How low can the lattice energy of rigid-ion Y₂Ge₂O₇ be, over all crystal structures?

Ions are modelled as classical hard spheres with central point charges: Y³⁺ of radius 0.9 Å, Ge⁴⁺ of radius 0.5 Å and O²⁻ of radius 1.4 Å. Two ions that don't overlap have the energy Z_i Z_j/r, with r in Å, so the unit is e²/(4πε₀ Å), about 14.4 eV. The radii only define a model, which needn't reproduce a real compound. Bound E₀, the infimum of the Ewald energy per formula unit over all periodic arrangements with the composition Y₂Ge₂O₇, at any density and with any cell.

Bounds are rounded outwards (lower ones down, upper ones up), and the separate crystals' energies up. Gaps come from the printed bounds, as does the final percentage saved, which is rounded up.

Onsager spreads each charge over its ion's surface. By Newton's theorem no pair energy changes, and the total with the self-energies Z²/(2R) is a nonnegative field energy. So E₀ ≥ −(18/0.9 + 32/0.5 + 28/1.4)/2 = −(20 + 64 + 20)/2 ≥ −52.0. Shells of like sign may overlap, since that only lowers their repulsion. So the cations' shells can grow by δ if the anions' shrink by δ. The best δ solves 18/(0.9 + δ)² + 32/(0.5 + δ)² = 28/(1.4 − δ)², and δ = 0.54 gives E₀ ≥ −(18/1.44 + 32/1.04 + 28/0.86)/2 ≈ −(12.5 + 30.7692 + 32.5581)/2 ≥ −37.92.

The contact distances are Y–Y 1.8, Y–Ge 1.4, Y–O 2.3, Ge–Ge 1, Ge–O 1.9, O–O 2.8, and the radius ratios are 0.64 and 0.36. Each structure type (or its antitype) below has its free parameters tuned within a range and is shrunk until ions touch. Only the nearest shells are listed.
type | O around Y | O around Ge | touching, to 0.5% | volume (Å³) | E, at most
pyrochlore | 2 at 2.30, 6 at 2.74 | 6 at 1.99, 6 at 3.81 | Y–O, O–O | 150 | −29.58
The first is Fd-3m (origin choice 1) with a = 10.62, Y at (5/8, 5/8, 5/8), Ge at (1/8, 1/8, 1/8), O at (0.187, 0, 0) and (1/2, 1/2, 1/2). Separate crystals, Y₂O₃ (corundum type, −10.88) + 2 GeO₂ (rutile type, −9.61 each), give −30.10, which is lower.
The pyrochlore type lies 8.34 above the better smearing bound. No shells overlap in it, so all of that is field energy.

More generally, replace each pair energy by a smooth h_ij(r) that is no larger beyond contact. If the matrix of Fourier transforms ĥ_ij(k) is positive semidefinite, the sum of h over all pairs and self-pairs is a sum of squares over k, so E₀ ≥ −[2h_YY(0) + 2h_GeGe(0) + 7h_OO(0)]/2. A semidefinite program takes h_ij as a Gaussian-smoothed pair energy plus a polynomial in r² times a Gaussian, and interval arithmetic verifies it. Its dual is the relaxed optimum, a set of neighbour shells (uncertified, and counted only above 0.02 neighbours) that no crystal need have. Gaps are relative to the best lattice energy found.
method | O touching Y | O touching Ge | h_YY(0), h_GeGe(0), h_OO(0) | lower bound | gap | seconds (per Gaussian width)
ionic radii | – | – | 10.000, 32.000, 2.857 | −52.0 | 73% | –
shifted radii | – | – | 6.250, 15.385, 4.651 | −37.92 | 26% | –
degree 3 | 5.53 | 8.27 | 5.019, 11.375, 4.757 | −33.05 | 9.8% | 2.2
degree 7 | 5.01 | 7.42 | 4.893, 11.158, 4.588 | −32.11 | 6.7% | 3.4
degree 15 | 5.06 | 7.28 | 4.911, 11.197, 4.550 | −32.04 | 6.4% | 3.2
degree 23 | 5.06 | 7.28 | 4.9111, 11.1975, 4.5491 | −32.04 | 6.4% | 7.3
So −32.04 ≤ E₀ ≤ −30.10.

nearest shells | relaxed optimum | pyrochlore type
Y around Y | 6.32 at 3.98, 2.41 at 6.17 | 6 at 3.76, 12 at 6.51
Ge around Y | 4.02 at 3.59, 9.41 at 5.76 | 6 at 3.76, 6 at 5.31
O around Y | 5.06 at 2.30, 10.3 at 4.00 | 2 at 2.30, 6 at 2.74
Ge around Ge | 9.7 at 3.20, 2.03 at 3.88 | 6 at 3.76, 12 at 6.51
O around Ge | 7.28 at 1.90, 19.2 at 3.58 | 6 at 1.99, 6 at 3.81
O around O | 12.4 at 2.80, 10.9 at 4.22 | 6.86 at 2.81–2.82, 1.71 at 3.33
Without the hard cores between like charges, the bound falls to −33.93, and the optimum has O–O pairs at 2.27.

So forming Y₂Ge₂O₇ from the separate crystals above can save at most 6.5% of their lattice energy.